Pairing of 18 active neutrons in the orbits above ¹⁰⁰Sn: quasi-spin bounds

Above a frozen core, the model keeps five levels (d5/2, g7/2, s1/2, d3/2, h11/2) at ε = 0, 0.2, 2.4, 2.6, 3 MeV, with room for Ω = 3, 4, 1, 2, 6 time-reversed pairs. All 18 neutrons are paired (seniority 0). With p_j pairs in level j, and S₊ = Σ S_j₊ creating a pair in any state,
H = 0.4 p₂ + 4.8 p₃ + 5.2 p₄ + 6 p₅ − G S₊S₋, G = 1 MeV.
Bound the lowest energy E in this sector.

Bounds are rounded outwards (lower ones down, upper ones up), and the terms that go into them to the safe side. Gaps come from the printed numbers, unless stated otherwise.

The levels are quasi-spins 3/2, 2, 1/2, 1, 3, with S_j₊S_j₋ = p_j(Ω_j − p_j + 1). The Fermi sea p = (3, 4, 1, 1, 0) gives E ≤ 11.6 − 1·(3·1 + 4·1 + 1·1 + 1·2) = 1.6. The total quasi-spin is ≤ 8, so its Casimir gives S₊S₋ ≤ 9·8 = 72 and E ≥ 11.6 − 1·72 = −60.4. The state φ that attains 72 fills each level to 9/16, and has energy (9/16)·52.8 − 72 ≤ −42.3.

Cauchy–Schwarz. Here the hole ordering S₊S₋ = S₋S₊ + 2 does better. With weights w = 0.18, 0.21, 0.1, 0.15, 0.36 of sum 1, S₋S₊ ≤ Σ S_j₋S_j₊/w_j, so H ≥ Σ f_j(p_j) − 2 with convex f_j:
f₁ = −(1/0.18)(p + 1)(3 − p), increments −5.6, 5.6, 16.7
f₂ = 0.4 p − (1/0.21)(p + 1)(4 − p), increments −9.1, 0.4, 9.9, 19.4
f₃ = 4.8 p − (1/0.1)(p + 1)(1 − p), increments 14.8
f₄ = 5.2 p − (1/0.15)(p + 1)(2 − p), increments 5.2, 18.5
f₅ = 6 p − (1/0.36)(p + 1)(6 − p), increments −5.1, 0.4, 6.0, 11.6, 17.1, 22.7
The 9 smallest increments end at 9.9 (next: 11.6) and give p = (2, 3, 0, 1, 3), so E ≥ −16.67 − 17.85 − 10 − 8.14 − 15.34 − 2 ≥ −70.0.

Pair vibrations (RPA). Close the lowest two levels, with seven pairs and energy 1.6. Let b = S_j₋/√Ω_j above and S_j₊/√Ω_j below. Then b†b is at most the number of excitations and [b, b†] ≤ 1, so Bogoliubov's sum of squares for true bosons, if stable, still bounds H from below. Give the bosons the coupling 0.15, and bound the other 0.85 of G by the Casimir. The modes solve
3/z + 4/(z − 0.4) + 1/(4.8 − z) + 2/(5.2 − z) + 6/(6 − z) = 1/0.15.
At z = 3.59 the left side is at most 0.836 + 1.254 + 0.827 + 1.243 + 2.490 < 1/0.15, so this chemical potential is stable, and the roots below that are ≤ 0.15 and 1.9. Their shifts from the closed levels give the zero-point energy, and the two extra pairs count at the chemical potential, so E ≥ 1.6 + 2·3.59 − (0.15 − 0) − (1.9 − 0.4) − 0.85·72 ≥ −54.1.

Barta. No off-diagonal element of H is positive, so E is at least the least local energy Hψ/ψ of any ψ > 0. With the amplitude Π x_j^p_j on each placement of the 9 pairs, Hψ/ψ = Σ 2ε_j p_j − G[9 + (Σ p_j/x_j)(Σ (Ω_j − p_j) x_j)]. For x = 1, 1, 0.767, 0.746, 0.704, the five lowest of the 105 fillings p and the highest are
(0, 0, 1, 2, 6): 51.2 − 1·(9 + 12.508·7) ≥ −45.36
(3, 4, 0, 0, 2): 13.6 − 1·(9 + 9.841·5.075) ≥ −45.35
(3, 4, 1, 0, 1): 12.4 − 1·(9 + 9.7243·5.012) ≥ −45.34
(3, 4, 1, 1, 0): 11.6 − 1·(9 + 9.645·4.97) ≥ −45.34
(3, 4, 0, 1, 1): 12.8 − 1·(9 + 9.761·5.033) ≥ −45.33
(0, 4, 1, 2, 2): 28.8 − 1·(9 + 10.826·5.816) ≥ −43.17
So E ≥ −45.36.

Two-level pieces. Write H as a sum of four pieces, each with one step of the spectrum and a share of G, so that E is at least the sum of their minima. With q pairs above level k, a piece is tridiagonal in q, for two quasi-spins that Perron–Frobenius makes maximal.
k | piece | quasi-spins | q | lowest ≥
1 | 0.4 q − 0.05 S₊S₋ | 3/2, 13/2 | 6 to 9 | −0.794
2 | 4.4 q − 0.75 S₊S₋ | 7/2, 9/2 | 2 to 9 | −33.381
3 | 0.4 q − 0.07 S₊S₋ | 4, 4 | 1 to 8 | −3.391
4 | 0.8 q − 0.13 S₊S₋ | 5, 3 | 0 to 6 | −6.967
Piece 1 has diagonal (−0.15, 0.15, 0.65, 1.35) and off-diagonal −0.05·(√147, √192, √135). Shifted by 0.794, its pivots are 0.644, 0.373, 0.158, 0.012 > 0.
Piece 2 has diagonal (−8.45, −11.55, −11.65, −8.75, −2.85, 6.05, 17.95, 32.85) and off-diagonal −0.75·(√147, √288, √375, √384, √315, √192, √63). Shifted by 33.381, its pivots are 24.9, 18.5, 13.0, 8.38, 4.76, 2.20, 2.29, 51 > 0.
Piece 4 has diagonal (−2.34, −3.1, −3.34, −3.06, −2.26, −0.94, 0.9) and off-diagonal −0.13·(√108, √240, √336, √360, √300, √168). Shifted by 6.967, its pivots are 4.63, 3.47, 2.46, 1.60, 0.899, 0.388, 0.55 > 0.
Summing all four, E ≥ −44.533.

The projected BCS state (S₁₊ + 0.98 S₂₊ + 0.74 S₃₊ + 0.72 S₄₊ + 0.69 S₅₊)⁹|0⟩/9! has a squared norm of about 370, the t⁹ coefficient of (1 + t)³ (1 + 0.9604 t)⁴ (1 + 0.5476 t) (1 + 0.5184 t)² (1 + 0.4761 t)⁶. It has ⟨p⟩ ≈ 2.00, 2.63, 0.513, 0.998, 2.86 and, from unrounded values, Σ 2ε_j⟨p_j⟩ ≤ 25.84 and ⟨S₊S₋⟩ ≥ 70.0867, so E ≤ 25.84 − 1·70.0867 ≤ −44.246. Barta's least and greatest local energies Hψ/ψ for a converged ψ > 0 (105 components, 10 ms) give −44.249 ≤ E ≤ −44.248, with ⟨p⟩ ≈ 2.01, 2.63, 0.515, 1.00, 2.85. That upper bound is a gain of 45.848 MeV on the sea, of which this projected state misses 0.0044%.

The column G = 1 gives the gap from each lower bound above to −44.248, as a share of that gain. The other two use their own gains, and retuned, unrounded bounds.
method | G = 0.25 | G = 1 | G = 4 | time
Casimir | 228% | 35% | 7.6% | <1 ms
Cauchy–Schwarz | 95% | 56% | 43% | 30 ms
bosons | 94% | 21% | 4.9% | 90 ms
Barta | 33% | 2.4% | 0.14% | 40 ms
two-level pieces | 17% | 0.62% | 0.031% | 60 ms